Choosing moments to bound the energy of a C₁₁H₁₁ cation with one pentagon in the Hubbard model

The neutral parent is C₁₁H₁₁, with the SMILES [CH2]C(=C)C=C1C=CC(C=C)=C1. Its 11 carbons, numbered in that order, have one π orbital each, and the 11 bonds are 1–2–3, 4–5–…–10, 2–4, 5–11 and 8–11. The Hamiltonian is H = −t Σ hᵢⱼ + U Σ nᵢ↑nᵢ↓, where hᵢⱼ = Σσ (c†ᵢσ cⱼσ + h.c.) hops along a bond. Here t = 1 and U = 1, so energies are in units of t.

E₀ is the lowest energy of this finite lattice model with 10 π electrons. Which of 10 families of constraints raise a lower bound on it most cheaply?

Bounds are rounded outwards (lower ones down, upper ones up). Unless stated otherwise, gaps and percentages come from the printed numbers.

The Hückel levels are −2.268, −1.794, −1.302, −0.747, −0.493, 0, 0.186, 0.912, 1.519, 1.918 and 2.070, so 10 free electrons close a shell below a gap of 0.493, at a total of −13.21. With the interaction, the best determinant found gives E₀ ≤ −10.7936, and a Lanczos vector of spin 0 over 213,444 determinants gives E₀ ≤ −10.9899. Their difference, 0.1963, serves as the correlation energy.

A ground state makes the matrix ⟨A†B⟩ positive semidefinite for A, B in any list of operators, and has ⟨A†(Σnᵢ − 10)⟩ = 0, so the least ⟨H⟩ under these conditions is a lower bound. The first list has 1, cᵢσ, nᵢ, nᵢ↑nᵢ↓, cᵢ↑cᵢ↓, the spins Sᵢ and their adjoints. Averaging over spin rotations and the symmetry (1↔3) leaves 341 unknown moments, and the bound is −13.0695. No state has the optimal moments found. They make atom 2 empty, single and double with probabilities p₀ = 0.000, p₁ = 1.000 and p₂ = 0.000, for which Cauchy–Schwarz limits √(⟨h₁₂⟩² + ⟨h₂₃⟩² + ⟨h₂₄⟩²) to √(8p₁)(√p₀ + √p₂) = 0.00, yet they have √(1.273² + 1.273² + 0.855²) = 1.99.

At atom 2 the equations of motion are
  [c₂↑, H] = −c₁↑ − c₃↑ − c₄↑ + n₂↓c₂↑,
  [n₂↓c₂↑, H] = n₂↓c₂↑ − (n₂↓c₁↑ − S⁻₂c₁↓ + c†₁↓c₂↑c₂↓) − (n₂↓c₃↑ − S⁻₂c₃↓ + c†₃↓c₂↑c₂↓) − (n₂↓c₄↑ − S⁻₂c₄↓ + c†₄↓c₂↑c₂↓).
They suggest some of these 10 candidates, each taken together with adjoints, spin-rotated images and i ↔ j:
- Hubbard operators: nᵢ↓cᵢ↑ on the 11 atoms
- bond hops: c†ᵢσ cⱼσ′ on the 11 bonds
- spin-dressed electrons: Sᶻᵢcⱼ↑ + S⁻ᵢcⱼ↓ on the 11 bonds
- charge-dressed electrons: nᵢcⱼ↑ on the 11 bonds
- pair-dressed holes: c†ⱼ↓cᵢ↑cᵢ↓ on the 11 bonds
- spin twists: Sᵢ×Sⱼ on the 11 bonds
- distant pair dressings: c†ₖ↓cᵢ↑cᵢ↓ on the 14 pairs i, k two bonds apart
- two-site density matrices: ρ ⪰ 0 on the 11 bonds
- three-site density matrices: ρ ⪰ 0 on the 14 connected triples
- stationarity conditions: ⟨[H, A†B]⟩ = 0, true of any eigenstate, for A and B of the form cᵢ↑ or nᵢ↓cᵢ↑

Each round tries every candidate left. The table gives the share of the remaining gap that it closes, and in brackets the moments that it adds. Of those that close at least 2% and a third of the round's largest share, the best per added moment is kept. A row ends when its family is kept. We stop after six rounds. Figures for sets whose bounds aren't printed use unrounded values.

candidate | round 1 | round 2 | round 3 | round 4 | round 5 | round 6
Hubbard operators | 87% (137) | 81% (107)
bond hops | 67% (434) | 48% (414) | 9% (414) | 7% (376) | 1% (300) | 1% (300)
spin-dressed electrons | 0% (363) | 48% (333) | 66% (495)
charge-dressed electrons | 49% (363) | 28% (333) | 19% (495) | 17% (771) | 15% (620) | 15% (620)
pair-dressed holes | 54% (341) | 28% (321) | 14% (483) | 20% (759) | 25% (620) | 22% (620)
spin twists | 0% (46) | 8% (46) | 3% (46) | 1% (46) | 0% (33) | 0% (33)
distant pair dressings | 2% (475) | 4% (475) | 12% (653) | 13% (1010) | 20% (935) | 19% (935)
two-site density matrices | 38% (30)
three-site density matrices | 64% (926) | 42% (896) | 29% (858) | 25% (719)
stationarity conditions | 0% (181) | 1% (171) | 14% (129) | 3% (129) | 9% (103)

round | added | moments | largest block | seconds for the kept set | E₀ ≥ | gap/correlation energy
1 | two-site density matrices | 371 | 20 | 0.4 | −12.2829 | 659%
2 | Hubbard operators | 478 | 20 | 0.4 | −11.2344 | 125%
3 | spin-dressed electrons | 973 | 40 | 1.7 | −11.0719 | 42%
4 | three-site density matrices | 1692 | 40 | 6.0 | −11.0514 | 31%
5 | stationarity conditions | 1795 | 40 | 8.0 | −11.0458 | 28%
6 | pair-dressed holes | 2415 | 60 | 14 | −11.0337 | 22%

The spin-dressed electrons work together with the two-site density matrices: they raise the bound by under 0.001 in round 1, but by 0.624 in round 2. Once the Hubbard operators are in, the gain from bond hops falls from 0.625 to 0.022. Leaving one family out of the final set multiplies its gap by 1.00 (two-site density matrices), 3.9 (Hubbard operators), 2.4 (spin-dressed electrons), 1.39 (three-site density matrices), 1.06 (stationarity conditions) and 1.28 (pair-dressed holes).

Here are some uncertified moments of the optima found, beside the symmetry-averaged trial state's. Spin correlations are left out where the energy needn't fix them yet.

moment | round 1 | round 2 | round 6 | trial state
⟨n₁⟩ | 0.613 | 0.762 | 0.552 | 0.511
⟨n₂⟩ | 0.929 | 0.919 | 0.930 | 0.927
⟨n₄⟩ | 0.851 | 0.805 | 0.811 | 0.809
⟨n₅⟩ | 1.000 | 0.973 | 0.995 | 0.999
⟨n₆⟩ | 1.005 | 0.972 | 1.049 | 1.071
⟨n₁↑n₁↓⟩ | 0.014 | 0.046 | 0.042 | 0.038
⟨n₂↑n₂↓⟩ | 0.087 | 0.185 | 0.191 | 0.191
⟨n₄↑n₄↓⟩ | 0.033 | 0.090 | 0.118 | 0.128
⟨n₅↑n₅↓⟩ | 0.079 | 0.193 | 0.215 | 0.222
⟨n₆↑n₆↓⟩ | 0.082 | 0.145 | 0.221 | 0.247
⟨h₁₂⟩ | 1.202 | 1.240 | 1.255 | 1.258
⟨h₂₄⟩ | 1.025 | 0.887 | 0.840 | 0.833
⟨h₄₅⟩ | 1.266 | 1.328 | 1.386 | 1.411
⟨h₅₆⟩ | 0.964 | 0.865 | 0.842 | 0.845
⟨h₅,₁₁⟩ | 1.028 | 0.977 | 0.952 | 0.923
⟨S₁·S₂⟩ | – | – | −0.170 | −0.169
⟨S₂·S₄⟩ | – | – | −0.078 | −0.075
⟨S₄·S₅⟩ | – | – | −0.230 | −0.231
⟨S₅·S₆⟩ | – | – | −0.086 | −0.077

The mean occupations per one-electron orbital, each rounded on its own, are:

level | round 1 | round 2 | round 6 | trial state
−2.268 | 1.997 | 1.992 | 1.994 | 1.990
−1.794 | 1.995 | 1.984 | 1.983 | 1.984
−1.302 | 1.992 | 1.975 | 1.974 | 1.977
−0.747 | 1.944 | 1.859 | 1.938 | 1.958
−0.493 | 1.744 | 1.511 | 1.858 | 1.960
0.000 | 0.265 | 0.509 | 0.112 | 0.018
0.186 | 0.028 | 0.127 | 0.077 | 0.055
0.912 | 0.017 | 0.027 | 0.031 | 0.026
1.519 | 0.008 | 0.009 | 0.013 | 0.011
1.918 | 0.005 | 0.005 | 0.012 | 0.012
2.070 | 0.004 | 0.002 | 0.009 | 0.010

With the multipliers checked in interval arithmetic, the families kept give −11.0337 ≤ E₀ ≤ −10.9899. For other values of U, here is the bracket with the first list and Hubbard operators, and the share of it that one more family closes.

U | 2 | 4 | 8 | 16
E₀ ≤ | −9.247 | −7.122 | −5.077 | −3.727
E₀ ≥ | −10.080 | −8.517 | −6.888 | −5.627
bond hops | 6% | 5% | 3% | 1%
spin-dressed electrons | 52% | 51% | 50% | 51%
charge-dressed electrons | 13% | 12% | 16% | 31%
pair-dressed holes | 6% | 4% | 3% | 2%
spin twists | 0% | 0% | 0% | 0%
distant pair dressings | 8% | 4% | 3% | 2%
two-site density matrices | 5% | 7% | 25% | 52%
three-site density matrices | 33% | 41% | 55% | 72%
stationarity conditions | 0.5% | 0.5% | 1% | 1%